A few dressed operators in place of all of T1 and T2: 6 electrons in 6 orbitals of triplet 1-azabutadiene with its H5–C1–C2–C3 dihedral at 92°

Triplet 1-azabutadiene (C₃H₅N, SMILES C=CC=N, with its heavy atoms numbered from the left), turned about its C1–C2 bond so that the dihedral H5–C1–C2–C3 is 92° (from 177°). Bond lengths in Å: C1–C2 1.36; C2–C3 1.40. We keep 6 electrons in 6 atom-centred combinations of ROHF/6-31G* orbitals of the triplet, and freeze the other 24. They are 1 = sp(C1→C2), 2 = sp(C2→C1), 3 = p(C2), 4 = p(C3), 5 = p(N), 6 = p(C1).

H = Σ h_pq E_pq + ½ Σ (pq|rs)(E_pq E_rs − δ_qr E_ps), where E_pq = a_p†a_q + b_p†b_q, and a and b annihilate up and down electrons. Our bounds are for this finite model, defined by these rounded integrals, with h_pq = h_qp, (pq|rs) = (qp|rs) = (rs|pq) and all others zero. Repulsion integrals under 2 were replaced by their mean field. All energies are in millihartree.
h11 = −2307, h22 = −2459, h33 = −2172, h44 = −1736, h55 = −1534, h66 = −1976, h12 = −625, h13 = −2, h14 = 1, h15 = 5, h16 = −19, h23 = −1, h24 = −3, h25 = −21, h26 = −10, h34 = −128, h35 = 1, h36 = −2, h45 = 17, h46 = −1, h56 = −14
(11|11) = 836, (11|22) = 553, (11|33) = 393, (11|44) = 238, (11|55) = 161, (11|66) = 573, (22|22) = 854, (22|33) = 607, (22|44) = 310, (22|55) = 206, (22|66) = 393, (33|33) = 587, (33|44) = 328, (33|55) = 230, (33|66) = 312, (44|44) = 597, (44|55) = 341, (44|66) = 219, (55|55) = 644, (55|66) = 152, (66|66) = 533
(12|12) = 17, (13|13) = 3, (14|14) = 2, (16|16) = 64, (23|23) = 68, (26|26) = 5, (34|34) = 7, (35|35) = 3, (45|45) = 2, (46|46) = 2
(11|12) = 26, (11|15) = −3, (11|16) = −5, (11|25) = −3, (11|26) = 2, (11|34) = −4, (11|56) = 4, (22|12) = 23, (22|16) = −2, (22|25) = −6, (22|26) = 2, (22|34) = −15, (33|15) = 2, (33|23) = 2, (33|25) = −3, (33|34) = −8, (44|15) = 2, (44|16) = 12, (44|25) = 2, (44|26) = 9, (44|34) = −11, (55|12) = −2, (55|15) = 4, (55|16) = 5, (55|25) = −2, (55|26) = 3, (55|34) = −15, (55|56) = 2, (66|12) = 3, (66|15) = −2, (66|16) = −3, (66|34) = −2, (66|56) = 2
(13|23) = 4, (14|23) = 3, (16|25) = 2, (16|26) = 6, (16|34) = 2, (23|24) = −6, (23|35) = 5

Can we bound the energy E of the lowest triplet to within 0.2 with a few well-chosen sums of cubic operators? The variational 2-RDM (two-electron reduced density matrix) lower bound, or bootstrap, is a semidefinite program. Its unknowns are the one- and two-body moments (expectation values), and it minimizes ⟨H⟩ under conditions that the true state meets. The moments that it finds, the minimizer, need not be those of any state. They can be taken real, and averaged over spin rotations. For an open shell, averaging over rotations makes the program smaller but the bound weaker. We start with the sum rules ⟨N⟩ = 6, ⟨E_pq N⟩ = 6⟨E_pq⟩ and ⟨S²⟩ = 2, and with ⟨O†O⟩ ≥ 0 for every O that removes two electrons (the P condition), adds two (Q) or moves one (G). The three-index conditions T1 and T2 are large, so we impose them only on a few chosen operators, such as eigenvectors of their matrices at the current minimizer. Each can give a separate inequality, or a row of a small matrix, which covers their combinations too. At each step we try further conditions, shortlist them by their results, and from that list keep the cheapest that meets the target, or else the cheapest that gains at least half as much as the best.

For orbital 1, say, α1 = a1†a1, β1 = b1†b1, α1′ = 1 − α1, n1 = E11, m1 = 2 − n1, q1 = n1 − 1, S1 is its spin, and s1 projects on single occupation. A configuration lists the number of electrons in each orbital. The upper bound comes from a trial state, here the lowest triplet eigenvector, at −8533.228. Its main configurations, with their weights rounded down, are 111111 37.6%, 021111 14.9%, 201111 14.5%, 112011 10.5%, 110211 7.5%, 202011 4.5%. Numbers are computed in floating point unless they are called proved. Proved bounds are rounded outwards. Unproved energies and gains can be off by 1 in their last digit, as we round them so that they add up. Working uses the printed numbers, an expectation value given without working uses the unrounded moments, and a 0 may be a small number rounded.

Step 1. P, Q and G give −8536.685, which leaves a gap of 3.457. We show a few of the moments, rounded, in units of 10⁻⁴. We mostly pick ones that differ a lot from the trial state's, or that a test below depends on.
moment | meaning | trial state | minimizer
S1·S2 | spin correlation of sp(C1→C2) and sp(C2→C1) | −4180 | −4240
S1·S6 | spin correlation of sp(C1→C2) and p(C1) | 222 | 386
S2·S6 | spin correlation of sp(C2→C1) and p(C1) | −231 | −390
S3·S5 | spin correlation of p(C2) and p(N) | 29 | 194
S4·S6 | spin correlation of p(C3) and p(C1) | 69 | 224
E52 | an electron from sp(C2→C1) to p(N) | 316 | 358
E32² | a pair from sp(C2→C1) to p(C2) | −49 | −75
Against the trial state, the minimizer changes the terms of H that move no electrons by −5.21. Among the others, it saves most on moving an electron from sp(C2→C1) to p(N) (−0.46), then a pair from sp(C2→C1) to p(C2) (−0.18), then two electrons from sp(C2→C1) to p(C2) and p(C3) (−0.18).

Erdahl's T1 condition is ⟨O†O + OO†⟩ ≥ 0 for any sum O of products of three annihilators. The three-body terms cancel. T2 is like T1, but for products of a creator followed by two annihilators.
We count one eigenvector for each spin multiplet, and mark the quartets with a star. T1's lowest eigenvalues are −174, −116, −60, −45, −44, −39, −36, −32. T2's lowest eigenvalues are −192, −184, −168, −122, −112, −83, −73, −69. The lowest eigenvector of T2 begins 0.53 a3†a5b3 + 0.50 a4†a5b4 − 0.27 a3†b5a3 + 0.27 b3†b5b3 + 0.25 b4†b5b4 − 0.25 a4†b5a4. These terms carry 80% of its weight, and on their own give ⟨O†O + OO†⟩ = −93.

To find the numbered tests, we scan thousands of simple three-index inequalities at the minimizer, and pick a few that it breaks, favouring short ones with a large estimated gain.

(1) This tests the spins and occupations of sp(C1→C2), sp(C2→C1) and p(C1) with the T2 operators u = E61a2 and v = E62a1, writing (u,v) for ⟨u†v + vu†⟩.
(u,u) = ⟨½ + ½ q1q2 − ½ q1q6 − ½ q2q6 − 2 S1·S6⟩ = 5000 + ½(−4332) − ½(−5) − ½(2) − 2(386) = 2063.5
(v,v) = ⟨½ + ½ q1q2 − ½ q1q6 − ½ q2q6 − 2 S2·S6⟩ = 5000 + ½(−4332) − ½(−5) − ½(2) − 2(−390) = 3615.5
(u,v) = ⟨−¼ − ¼ q1q2 + ¼ q1q6 + ¼ q2q6 − S1·S2 + S1·S6 + S2·S6⟩ = −2500 − ¼(−4332) + ¼(−5) + ¼(2) − (−4240) + 386 + (−390) ≈ 2818
For O = 4u − 3v, (O,O) = 16(2063.5) + 9(3615.5) − 24(2818) = −2076.5, which is impossible. The trial state gives 801.

T2′ extends T2 by letting each of its two squares add its own single annihilators, on any of the same orbitals, to O. Three sets in braces give the orbitals for each of O's three factors. Eigenvectors halfway to the trial state are taken at the mean of its moments and the minimizer's.
A condition's cost is its number of Lagrange multipliers: one for an equation or inequality, and r(r + 1)/2 for each spin block with r rows, which makes 2034 for P, Q and G. Its gain is the rise in the bound when we add it and solve again.
To search for good orbitals for a type of condition, we estimate the gains of many choices, solve with up to three of the most promising, and list the best. Other candidates may just take the orbitals of a numbered test. In all we solve with 12 conditions, and list 11.
condition | cost | gain
lowest T1 eigenvector | 1 | 0.092
lowest T2 eigenvector | 1 | 0.077
(1) with any coefficients | 3 | 0.274
6 lowest T1 eigenvectors as separate inequalities | 6 | 0.138
6 lowest T2 eigenvectors as separate inequalities | 6 | 0.084
12 lowest T1 eigenvectors as separate inequalities | 12 | 0.251
6 lowest T1 eigenvectors as one matrix | 21 | 0.243
6 lowest T2 eigenvectors as one matrix | 21 | 0.105
6 lowest T2 eigenvectors halfway to the trial state as one matrix | 21 | 0.105
T2 on {2,3,6}†{2}{1,5} | 99 | 0.721
T2′ on the commutators [H, a_p] | 171 | 0.000
We keep T2 on {2,3,6}†{2}{1,5}, and the gap falls to 2.736.

Step 2.
moment | meaning | trial state | minimizer
S3·S5 | spin correlation of p(C2) and p(N) | 29 | 215
S4·S5 | spin correlation of p(C3) and p(N) | −29 | 9
S4·S6 | spin correlation of p(C3) and p(C1) | 69 | 247
E52 | an electron from sp(C2→C1) to p(N) | 316 | 357
E32² | a pair from sp(C2→C1) to p(C2) | −49 | −93

T1's lowest eigenvalues are −177, −97, −75, −50, −47, −38, −35, −30*. T2's lowest eigenvalues are −193, −182, −168, −107, −100, −88, −82, −78. The lowest eigenvector of T2 begins 0.51 a3†a5b3 + 0.51 a4†a5b4 − 0.26 a3†b5a3 − 0.26 a4†b5a4 + 0.25 b3†b5b3. These terms carry 72% of its weight, and on their own give ⟨O†O + OO†⟩ = 213, so the small terms are what makes it negative.

(2) This tests the spins and occupations of p(C2), p(C3) and p(N) with the T2 operators u = E53a4 and v = E54a3.
(u,u) = ⟨½ + ½ q3q4 − ½ q3q5 − ½ q4q5 − 2 S3·S5⟩ = 5000 + ½(−3231) − ½(0) − ½(−30) − 2(215) = 2969.5
(v,v) = ⟨½ + ½ q3q4 − ½ q3q5 − ½ q4q5 − 2 S4·S5⟩ = 5000 + ½(−3231) − ½(0) − ½(−30) − 2(9) = 3381.5
(u,v) = ⟨−¼ − ¼ q3q4 + ¼ q3q5 + ¼ q4q5 − S3·S4 + S3·S5 + S4·S5⟩ = −2500 − ¼(−3231) + ¼(0) + ¼(−30) − (−5046) + 215 + 9 ≈ 3570
For O = u − v, (O,O) = 2969.5 + 3381.5 − 2(3570) = −789, which is impossible. The trial state gives 99.

We solve with 12 conditions, and list 10.
condition | cost | gain
T2 on {5}†{3}{4} | 4 | 0.078
6 lowest T1 eigenvectors as separate inequalities | 6 | 0.158
6 lowest T2 eigenvectors as separate inequalities | 6 | 0.124
12 lowest T2 eigenvectors as separate inequalities | 12 | 0.134
6 lowest T1 eigenvectors as one matrix | 21 | 0.218
6 lowest T1 eigenvectors halfway to the trial state as one matrix | 21 | 0.241
6 lowest T2 eigenvectors as one matrix | 21 | 0.147
6 lowest T2 eigenvectors halfway to the trial state as one matrix | 21 | 0.153
12 lowest T1 eigenvectors as one matrix | 67 | 0.574
T1 on {5}{3,5}{1,2,3,4} | 72 | 0.319
We keep the 12 lowest T1 eigenvectors as one matrix, and the gap falls to 2.162.

Step 3.
moment | meaning | trial state | minimizer
S1·S2 | spin correlation of sp(C1→C2) and sp(C2→C1) | −4180 | −4210
S1·S6 | spin correlation of sp(C1→C2) and p(C1) | 222 | 305
S3·S5 | spin correlation of p(C2) and p(N) | 29 | 170
S4·S5 | spin correlation of p(C3) and p(N) | −29 | −161
E32² | a pair from sp(C2→C1) to p(C2) | −49 | −100

T1's lowest eigenvalues are −68, −61, −33, −27, −25, −23, −19, −16. T2's lowest eigenvalues are −94, −84, −76, −72, −63, −62, −49, −40. The lowest eigenvector of T2 begins 0.32 a4†b3a3 − 0.28 b5†b6b3 − 0.27 a5†a6b3 − 0.25 a5†a6b4 − 0.25 b3†b4b3. These terms carry 38% of its weight, and on their own give ⟨O†O + OO†⟩ = 1003.

(3) This tests the spins and occupations of sp(C1→C2), sp(C2→C1) and p(C1) with the T1 operators u = a1a2b6 and v = b1a2a6.
(u,u) = ⟨α1α2β6 + α1′α2′β6′⟩ = ⟨¼ + ¼ q1q2 + ¼ q1q6 + ¼ q2q6 + ⅓ S1·S2 − ⅓ S1·S6 − ⅓ S2·S6⟩ = 2500 + ¼(−4359) + ¼(−10) + ¼(−6) + ⅓(−4210) − ⅓(305) − ⅓(−326) ≈ 9.9
(v,v) = ⟨β1α2α6 + β1′α2′α6′⟩ = ⟨¼ + ¼ q1q2 + ¼ q1q6 + ¼ q2q6 − ⅓ S1·S2 − ⅓ S1·S6 + ⅓ S2·S6⟩ = 2500 + ¼(−4359) + ¼(−10) + ¼(−6) − ⅓(−4210) − ⅓(305) + ⅓(−326) ≈ 2599
(u,v) = ⟨−a1†b6†b1a6⟩ = ⟨⅔ S1·S6⟩ = ⅔(305) ≈ 203
For O = 15u − v, (O,O) = 225(9.9) + 2599 − 30(203) = −1263.5, which is impossible. The trial state gives 960.

We solve with 13 conditions, and list 11.
condition | cost | gain
(3) with any coefficients | 3 | 0.096
6 lowest T1 eigenvectors as separate inequalities | 6 | 0.149
6 lowest T2 eigenvectors as separate inequalities | 6 | 0.045
6 lowest T1 eigenvectors as one matrix | 21 | 0.177
6 lowest T2 eigenvectors as one matrix | 21 | 0.048
6 lowest T2 eigenvectors halfway to the trial state as one matrix | 21 | 0.048
12 lowest T1 eigenvectors as one matrix | 67 | 0.343
12 lowest T2 eigenvectors as one matrix | 78 | 0.172
T2 on {1,2,5}†{6}{1,2} | 99 | 0.163
6 lowest T1 eigenvectors in one matrix with those kept | 154 | 0.397
T2′ on the commutators [H, a_p] | 171 | 0.000
We keep the 12 lowest T1 eigenvectors as one matrix, and the gap falls to 1.819.

Step 4.
moment | meaning | trial state | minimizer
S3·S5 | spin correlation of p(C2) and p(N) | 29 | 167
S4·S5 | spin correlation of p(C3) and p(N) | −29 | −155
E52 | an electron from sp(C2→C1) to p(N) | 316 | 336
E32² | a pair from sp(C2→C1) to p(C2) | −49 | −116
E31E42 | electrons from sp(C1→C2) to p(C2) and from sp(C2→C1) to p(C3) | 81 | 185
Against the trial state, the minimizer changes the terms of H that move no electrons by −2.04. Among the others, it saves most on moving a pair from sp(C2→C1) to p(C2) (−0.46), then an electron from sp(C2→C1) to p(N) (−0.23), then an electron from sp(C1→C2) to p(C1) (−0.19).

T1's lowest eigenvalues are −28, −24, −22, −18, −17, −14, −13, −11. T2's lowest eigenvalues are −39, −33, −32, −32, −28, −27, −25, −24. The lowest eigenvector of T2 begins 0.26 b6†b5b4 − 0.25 b6†b4b3 + 0.25 a6†a5b4 + 0.19 b6†b5b3 + 0.19 a6†a5b3. These terms carry 26% of its weight, and on their own give ⟨O†O + OO†⟩ = 0.

(4) This tests the amplitude for moving an electron from p(C2) to p(N) with the T1 operators u = a3a4b5, v = a1a2b5 and w = a3b3a4.
(u,u) = ⟨α3α4β5 + α3′α4′β5′⟩ = ⟨¼ + ¼ q3q4 + ¼ q3q5 + ¼ q4q5 + ⅓ S3·S4 − ⅓ S3·S5 − ⅓ S4·S5⟩ = −1, which is already impossible
(v,v) = ⟨α1α2β5 + α1′α2′β5′⟩ = ⟨¼ + ¼ q1q2 + ¼ q1q5 + ¼ q2q5 + ⅓ S1·S2 − ⅓ S1·S5 − ⅓ S2·S5⟩ = 1
(w,w) = ⟨α3β3α4 + α3′β3′α4′⟩ = ⟨½ − ½ s3 + ½ q3q4⟩ = 5
(u,v) = ⟨a3†a4†a2a1⟩ = ⟨⅙ E31E42 − ⅙ E41E32⟩ = 3
(u,w) = ⟨b5†b3 − b5†b3α3 − b5†b3α4⟩ = ⟨−⅓ E53 + ½ E53m3 − ⅓ E53q4 − ⅙ E43E54⟩ = 7
(v,w) = 0
For O = 2u − v − w, (O,O) = 4(−1) + 1 + 5 − 4(3) − 4(7) + 2(0) = −38, which is impossible. The trial state gives 13.6.

We solve with 12 conditions, and list 10.
condition | cost | gain
lowest T2 eigenvector | 1 | 0.030
6 lowest T1 eigenvectors as separate inequalities | 6 | 0.129
6 lowest T2 eigenvectors as separate inequalities | 6 | 0.101
(4) with any coefficients | 6 | 0.031
6 lowest T1 eigenvectors as one matrix | 21 | 0.214
6 lowest T2 eigenvectors as one matrix | 21 | 0.128
6 lowest T2 eigenvectors halfway to the trial state as one matrix | 21 | 0.158
12 lowest T1 eigenvectors as one matrix | 67 | 0.316
T1 on {2}{1,3,6}{1,5,6} | 126 | 0.125
6 lowest T1 eigenvectors in one matrix with those kept | 409 | 0.547
We keep the 12 lowest T1 eigenvectors as one matrix, and the gap falls to 1.503.

Step 5.
moment | meaning | trial state | minimizer
S1·S6 | spin correlation of sp(C1→C2) and p(C1) | 222 | 271
S2·S6 | spin correlation of sp(C2→C1) and p(C1) | −231 | −287
E52 | an electron from sp(C2→C1) to p(N) | 316 | 338
E32² | a pair from sp(C2→C1) to p(C2) | −49 | −87
E31E42 | electrons from sp(C1→C2) to p(C2) and from sp(C2→C1) to p(C3) | 81 | 139

T1's lowest eigenvalues are −15, −14, −13, −12, −9.6, −8.6, −7.7, −6.4. T2's lowest eigenvalues are −22, −21, −19, −18, −17, −16, −16, −15. The lowest eigenvector of T2 begins 0.30 a2†a5b1 + 0.30 a1†a5b2 + 0.22 a1†a6b1 + 0.20 a2†a6b2 + 0.19 a2†b6a5. These terms carry 30% of its weight, and on their own give ⟨O†O + OO†⟩ = 59.

(5) This tests the amplitude for moving two electrons from sp(C1→C2) and sp(C2→C1) to p(C2) and p(C3) with the T1 operators u = a1a2b6, v = a3a4b6 and w = b1a2a6.
(u,u) = ⟨α1α2β6 + α1′α2′β6′⟩ = ⟨¼ + ¼ q1q2 + ¼ q1q6 + ¼ q2q6 + ⅓ S1·S2 − ⅓ S1·S6 − ⅓ S2·S6⟩ = 12
(v,v) = ⟨α3α4β6 + α3′α4′β6′⟩ = ⟨¼ + ¼ q3q4 + ¼ q3q6 + ¼ q4q6 + ⅓ S3·S4 − ⅓ S3·S6 − ⅓ S4·S6⟩ = 4
(w,w) = ⟨β1α2α6 + β1′α2′α6′⟩ = ⟨¼ + ¼ q1q2 + ¼ q1q6 + ¼ q2q6 − ⅓ S1·S2 − ⅓ S1·S6 + ⅓ S2·S6⟩ = 2613
(u,v) = ⟨a3†a4†a2a1⟩ = ⟨⅙ E31E42 − ⅙ E41E32⟩ = 3
(u,w) = ⟨−a1†b6†b1a6⟩ = ⟨⅔ S1·S6⟩ = 181
(v,w) = 0
For O = 15u − 7v − w, (O,O) = 225(12) + 49(4) + 2613 − 210(3) − 30(181) + 14(0) = −551, which is impossible. The trial state gives 964. Mixing in 551/1515 ≈ 36% of the trial state would repair it, so alone it can close at most that much of the gap.

We solve with 12 conditions, and list 10.
condition | cost | gain
lowest T1 eigenvector | 1 | 0.033
(5) alone | 1 | 0.028
6 lowest T1 eigenvectors as separate inequalities | 6 | 0.057
6 lowest T2 eigenvectors as separate inequalities | 6 | 0.065
6 lowest T1 eigenvectors as one matrix | 21 | 0.082
6 lowest T2 eigenvectors as one matrix | 21 | 0.077
6 lowest T2 eigenvectors halfway to the trial state as one matrix | 21 | 0.128
12 lowest T2 eigenvectors as one matrix | 78 | 0.143
T1 on {2}{1,5}{1,3,5,6} | 93 | 0.052
6 lowest T1 eigenvectors in one matrix with those kept | 786 | 0.551
We keep the 6 lowest T1 eigenvectors in one matrix with those kept, and the gap falls to 0.952.

Step 6.
moment | meaning | trial state | minimizer
s2 | sp(C2→C1) singly occupied | 5604 | 5610
S3·S5 | spin correlation of p(C2) and p(N) | 29 | −18
S4·S5 | spin correlation of p(C3) and p(N) | −29 | 27
E32² | a pair from sp(C2→C1) to p(C2) | −49 | −66
E21n2 | an electron from sp(C1→C2) to sp(C2→C1), times electrons in sp(C2→C1) | 4976 | 4968

T1's lowest eigenvalues are −6.9, −6.2, −3.8, −3.5, −3.0, −2.5, −2.1, −1.8*. T2's lowest eigenvalues are −9.2, −8.2, −7.6, −7.2, −7.0, −6.6, −6.3, −5.9. The lowest eigenvector of T2 begins 0.35 b1†b4b3 + 0.34 b2†b4b3 − 0.25 b5†b4b3 − 0.24 a3†a5b3 − 0.23 a4†a5b4. These terms carry 41% of its weight, and on their own give ⟨O†O + OO†⟩ = 5.

(6) This tests the amplitude for moving an electron from sp(C1→C2) to p(N) with the T1 operators u = a1a2b2, v = a1b1a2 and w = a2b2a5.
(u,u) = ⟨α1α2β2 + α1′α2′β2′⟩ = ⟨½ − ½ s2 + ½ q1q2⟩ = 5000 − ½(5610) + ½(−4383) = 3.5
(v,v) = ⟨α1β1α2 + α1′β1′α2′⟩ = ⟨½ − ½ s1 + ½ q1q2⟩ = 5000 − ½(5612) + ½(−4383) = 2.5
(w,w) = ⟨α2β2α5 + α2′β2′α5′⟩ = ⟨½ − ½ s2 + ½ q2q5⟩ = 5000 − ½(5610) + ½(−4) = 2193
(u,v) = ⟨b2†b1 − b2†b1α1 − b2†b1α2⟩ = ⟨−½ E21n2 + ½ E21m1⟩ = −½(4968) + ½(4974) = 3
(u,w) = ⟨−a5†a1 + a5†a1α2 + a5†a1β2⟩ = ⟨½ E51q2⟩ = ½(−171) = −85.5
(v,w) = ⟨−a5†b2†b1a1⟩ = ⟨−½ E21E51⟩ = −½(−8) = 4
For O = 20u − 13v + w, (O,O) = 400(3.5) + 169(2.5) + 2193 − 520(3) + 40(−85.5) − 26(4) = −1068.5, which is impossible. The trial state gives 1331.

We solve with 12 conditions, and list 10.
condition | cost | gain
lowest T2 eigenvector | 1 | 0.025
6 lowest T1 eigenvectors as separate inequalities | 6 | 0.128
6 lowest T2 eigenvectors as separate inequalities | 6 | 0.095
(6) with any coefficients | 6 | 0.019
6 lowest T1 eigenvectors as one matrix | 21 | 0.146
6 lowest T1 eigenvectors halfway to the trial state as one matrix | 21 | 0.154
6 lowest T2 eigenvectors as one matrix | 21 | 0.147
6 lowest T2 eigenvectors halfway to the trial state as one matrix | 21 | 0.212
T1 on {1}{1,2,3}{2,3,5} | 72 | 0.054
6 lowest T1 eigenvectors in one matrix with those kept | 1041 | 0.249
We keep the 6 lowest T1 eigenvectors as separate inequalities, and the gap falls to 0.824.

We stop here, at our limit of six steps.

These six additions cost 1092, and fall short of the target. Leaving out each addition in turn would lose 0.006, 0.000, 0.000, 0.000, 0.669 and 0.128. For comparison, P, Q and G would leave 0.415 with all of T1 at a cost of 2695, or 0.028 with all of T2′ at a cost of 30201.

For the member of the multiplet with Sz = S, which S₊ annihilates, instead of the average over rotations, P, Q and G alone would cost 5772 and leave an energy gap of 1.313.

For the conditions that we kept, the Lagrange multipliers write H as a constant plus terms with nonnegative expectation values (a sum-of-squares certificate, too long to print). Rounding them and the trial state, checking in exact arithmetic and rounding the result outwards proves −8534.053 ≤ E ≤ −8533.228.
Evaluating the certificate in the trial state shows where the remaining gap is, rounded so as to add up: 0.040 in P, 0.011 in Q, 0.216 in G, 0.041 in T2 on {2,3,6}†{2}{1,5}, 0.456 in step 5's addition and 0.060 in step 6's addition. The other conditions have under 0.001 each.